Delsarte–Yudin and Cohn–Woo three-point bounds for 29 axes on ℝP⁶ with the logarithmic repulsion −ln r

N = 29 undirected axes in ℝ⁷ act as classical particles. Two at an angle θ have the distance r = sin θ. The energy E sums −ln r over all 406 pairs, and E₀ is its minimum.

Bounds are rounded outwards (lower ones down, upper ones up). The percentages that pairs and triples leave or close come from the printed bounds.

With t = cos²θ, a pair has f(t) = −½ ln(1 − t). The zonal polynomials of ℝP⁶ are P₁ = (7t − 1)/6, P₂ = (33t² − 18t + 1)/16, P₃ = (143t³ − 143t² + 33t − 1)/32, P₄ = (4199t⁴ − 6188t³ + 2730t² − 364t + 7)/384, … By the addition theorem, each structure factor S_k = 1 + (2/29) Σ_pairs P_k(t) is a sum of squares. For h = Σ c_k P_k,
E = 420.5 c₀ − 14.5 h(1) + Σ_pairs (f − h) + 14.5 Σ_(k≥1) c_k S_k,
so E₀ ≥ 420.5 c₀ − 14.5 h(1) if h ≤ f and c₁, c₂, … ≥ 0.

Where should h touch f? The uniform moments are ⟨t^j⟩ = 1/7, 1/21, 5/231, … If S₁ to S_m vanished, a particle's 28 partners would have Σ t^j = 29⟨t^j⟩ − 1 = 22/7, 8/21, −86/231, … up to j = m. Rule m, the Gauss or Radau quadrature for these sums, puts w partners at each root t of a polynomial. As f's derivatives are nonnegative, its Hermite interpolant there is an h ≤ f. Each has c_k ≥ 0, and proves E₀ ≥ 14.5 Σ w f. The last column is the rule's own 1 + Σ w P_(m+1)(t), which no real configuration can make negative. All entries are calculated from the unrounded t and w.
m | polynomial | t (w) | f(t) | lower bound | S_(m+1)
1 | 98t − 11 | 0.112 (28) | 0.05953 | 24.169 | −0.058
2 | t(33t − 4) | 0 (2.07), 4/33 (25.93) | 0, 0.06461 | 24.2894 | 1.9
At m = 3, 33t² + 486t − 55 has a root outside (0, 1). Rule 2 has S₄ = 0.56, S₅ = 1.1, S₆ = 1.1, S₇ = 0.83, S₈ = 1.1, and nothing negative up to k = 14, so by duality those degrees add nothing.

For an explicit h of degree 2, round the nodes to 0, 0.1, 0.1 (doubled where h is tangent). Calculated unrounded and shown to 6 decimals, f's divided differences are
order 0: 0, 0.05268, 0.05268
order 1: 0.526803, 0.555556
order 2: 0.28753
h = 0.526803t + 0.28753t(t − 0.1)
= 0.49805t + 0.28753t²
= 0.084842 + 0.561329 P₁ + 0.139408 P₂.
Here f − h = t(t − 0.1)² f⁽³⁾(ξ)/6 ≥ 0, h(1) = 0.785579 and E₀ ≥ 24.285.

Could real particles follow rule 2? Call its shells A, B. The polynomials ℓ_a = Σ ℓ_ak P_k that are 1 on shell a and 0 on the others are −0.1786 − 7.0714 P₁, 1.1786 + 7.0714 P₁. Sums of their products would be uniform averages, so a pair in shell c, at t, would carry 29 Σ ℓ_ak ℓ_bk P_k(t)/n_k − ℓ_a(1)δ_bc − ℓ_b(1)δ_ac triangles with the other sides a and b, where n_k = 1, 27 counts harmonics. The table uses the unrounded t and ℓ.
ab on c | Gram determinant (best signs) | count
AA on A | 1 | 6.473
AB on A | 0.879 | −5.402
BB on A | 0.758 | 31.33
AA on B | 0.879 | −0.432
AB on B | 0.758 | 2.503
BB on B | 0.721 | 22.426
The count is negative for AB on A and AA on B.

For three distinct particles x, y, z let u = x·y, v = x·z, p = y·z − uv and q = (1 − u²)(1 − v²). The zonal polynomials of the azimuths about x become Q₀ = 1, Q₁ = p, Q₂ = (6p² − q)/5, Q₃ = (8p³ − 3pq)/5, Q₄ = (80p⁴ − 48p²q + 3q²)/35, Q₅ = (24p⁵ − 20p³q + 3pq²)/7, … Averaged over triples, for i, j of the parity of k, M_k[i, j] = 27⟨u^i v^j Q_k⟩ + ⟨u^(i+j) (1 − u²)^k⟩ is positive semidefinite, by the same addition theorem, and the Gram determinant requires q ≥ p². A semidefinite program adds this up to total degree D, and interval arithmetic verifies its bound (D = 24 lost precision and is left out).
D | moments | nearest shells t (w) with w > 0.06, uncertified | lower bound | seconds
8 | 14 | 0 (1.9), 0.12 (26), 0.29 (0.1) | 24.2922 | 0.2
12 | 33 | 0.05 (4.7), 0.11 (14), 0.14 (9.3) | 24.2974 | 0.5
16 | 63 | 0.0001 (0.7), 0.09 (13.6), 0.14 (13.6) | 24.2978 | 0.99
20 | 107 | 0.002 (0.7), 0.09 (13.7), 0.14 (13.6) | 24.2979 | 4.8

The best of 1000 numerical descents has, numerically, 3 kinds of site (21 + 7 + 1). Its pairs lie at t = 0.02003 (×21), 0.06423 (×21), 0.09615 (×105), 0.11869 (×105), 0.11900 (×105), 0.16433 (×42), 0.26416 (×7), where f = 0.01012, 0.03319, 0.05055, 0.06317, 0.06335, 0.08976, 0.1534 (at the unrounded t). Its verified energy gives 24.2979 ≤ E₀ ≤ 24.3450. Random positions average 36.62, so the correlation energy (the amount that the upper bound saves) is 12.28. Pairs alone leave 0.45% of the correlation energy. Triples close 5.0% of that at D = 8, 14.4% at D = 12, 15.1% at D = 16 and 15.3% at D = 20, leaving 0.38%.

At D = 12 the gain over pairs (uncertified) falls to 13% without M₁, 22% without M₂ and under 1% without M₃. It stays above 95% without any one of q ≥ p², M₀, M₄ and M₅. These tests don't cover the other constraints. At D = 20, S₁ to S₄ are 0, 0.00075, 1.9, 0.53 in the relaxed optimum (where 0 means under 10⁻⁴) and 0.00014, 0.018, 1.9, 0.54 in the trial. On the trial, the certificate's slack comes from M₃ (39%), penalized triangles (31%), M₂ (18%), M₄ (9%) and smaller terms (3%). No pair's slack can exceed the gap, so interval bounds on it show that a ground state has every r ≥ 0.22.